Free energy of the Ising model with couplings of both signs in a field on the square lattice with two types of bond

The infinite square lattice has a site at each integer (x,y). Sites that differ by (1,0) share a bond of type 1, and those that differ by (0,1) share a bond of type 2. Each site has a spin + or −, and δᵢⱼ is 1 for equal spins and 0 otherwise, while uᵢ is 1 for + and 0 for −. The Boltzmann weight has a factor (1/3)^δᵢⱼ for each bond of type 1, 3^δᵢⱼ for each bond of type 2 and (5/2)^uᵢ for each site. Up to a shift of the energy's zero, that is H = −ΣJσᵢσⱼ − hΣσᵢ with βJ₁ = −0.549, βJ₂ = 0.549 and βh = 0.458. Bound κ = lim Z^(1/N), where Z sums these weights on a rectangle of N sites with free boundaries. The free energy per site is −kT ln κ.

Bounds are rounded outwards (lower ones down, upper ones up), and the gaps between them come from the printed numbers.

Let λₙ and μₙ be the growth factors of Z per row on an open strip and on a cylinder, with rows of n sites along x. Building Z column by column instead uses a matrix S that is symmetric, because the weights are mirror symmetric. Rayleigh's principle for S, with half of a strip as trial vector, gives κ^(n−m) ≥ λₙ/λₘ for odd m < n, and tr Sⁿ gives κⁿ ≤ μₙ for even n (Calkin–Wilf).

Each growth factor is the top eigenvalue of a transfer matrix T. Rows equivalent under spatial symmetry form one class. Entry (i, j) sums the weights of all rows of class j that can follow one of class i.

Strip of 1, on +, −: 2T = [15 2; 5 6], so λ₁ = 8.
Strip of 2, on ++, +−, −−: 12T = [225 180 4; 75 300 12; 25 180 36] maps (32, 29, 17) to (12488, 11304, 6632), so 11304/29 ≤ 12λ₂ ≤ 12488/32. Numerically, λ₂ ≈ 32.496.
Cylinder of 2, joined both ways round, on ++, +−, −−: 36T = [225 540 4; 75 900 12; 25 540 36] maps (11, 15, 9) to (10611, 14433, 8699), so 14433/15 ≤ 36μ₂ ≤ 8699/9. Numerically, μ₂ ≈ 26.733.
Strip of 3, on +++, ++−, +−+, +−−, −+−, −−−: 72T = [3375 2700 4050 360 540 8; 1125 4500 1350 600 1620 24; 1125 900 12150 1080 180 24; 375 1500 4050 1800 540 72; 375 2700 450 360 4860 72; 125 900 1350 1080 1620 216] maps (11, 6, 22, 9, 4, 4) to (147857, 81051, 295611, 120873, 53193, 53539), so 53193/4 ≤ 72λ₃ ≤ 81051/6. Numerically, λ₃ ≈ 186.64.
Cylinder of 3, on +++, ++−, +−−, −−−: 216T = [3375 12150 1620 8; 1125 14850 3420 24; 375 8550 5940 72; 125 4050 4860 216] maps (42, 47, 34, 20) to (768040, 861960, 621000, 365160), so 365160/20 ≤ 216μ₃ ≤ 861960/47. Numerically, μ₃ ≈ 84.835.
Cylinder of 4, on ++++, +++−, ++−−, +−+−, +−−−, −−−−: 1296T = [50625 243000 32400 145800 4320 16; 16875 243000 54000 243000 10080 48; 5625 135000 90000 145800 21600 144; 5625 135000 32400 664200 21600 144; 1875 63000 54000 243000 38880 432; 625 27000 32400 145800 38880 1296] maps (13, 17, 11, 32, 13, 8) to (9867413, 12851799, 8305677, 24260877, 9974271, 6004933), so 6004933/8 ≤ 1296μ₄ ≤ 9974271/13. Numerically, μ₄ ≈ 584.82.

Each eigenvalue lies between a Rayleigh quotient and the largest ratio (Tv)ᵢ/vᵢ of a positive vector (Collatz–Wielandt), and what follows uses those enclosures unrounded, or the exact values. The table skips some odd n, takes the best m, and gives the least gap so far in ln κ over the estimated entropy, Δ ≈ 0.15 per site.
n | m | κ ≥ | κ ≤ | gap/Δ | time
2 | 1 | 4.0619 | 5.1705 | 161% | <0.01 s
3 | 1 | 4.8301 | – | 45% | <0.01 s
4 | 1 | 4.5575 | 4.9177 | 12% | <0.01 s
5 | 3 | 4.8639 | – | 7.3% | <0.01 s
6 | 1 | 4.6716 | 4.8835 | 2.7% | <0.01 s
8 | 1 | 4.7235 | 4.8743 | 1.4% | <0.01 s
10 | 1 | 4.7534 | 4.8711 | 0.99% | <0.01 s
12 | 1 | 4.7729 | 4.8698 | 0.81% | 0.03 s
14 | 1 | 4.78682 | 4.86924 | 0.73% | 0.1 s
15 | 13 | 4.86874 | – | 0.068% | 0.1 s
16 | 1 | 4.79713 | 4.86899 | 0.034% | 0.6 s

Parity matters here: λ₃/λ₂ = 5.744 exceeds κ and μ₃^(1/3) = 4.394 is below κ. The trial vector may also weight the states +, − along each side of the strip: (2, 1) lifts √(λ₃/λ₁) from 4.8301 to 4.8674, and (3, 2) lifts √(λ₅/λ₃) from 4.86396 to 4.86864. Strips and cylinders with rows along y give 4.846 ≤ κ ≤ 4.873 up to n = 10.

Altogether 4.86874 ≤ κ ≤ 4.86899, so 1.582835 ≤ ln κ ≤ 1.582887. With all weights raised to the powers 1 ∓ 0.02, μ₁₆ gives κ ≤ 4.73163 and κ ≤ 5.01165. As ln κ is convex in that power, chords to κ ≥ 4.86874 bound its slope, the mean log weight per site: 1.428 ≤ ⟨ln w⟩ ≤ 1.447. So the entropy has 0.135 ≤ ln κ − ⟨ln w⟩ ≤ 0.155.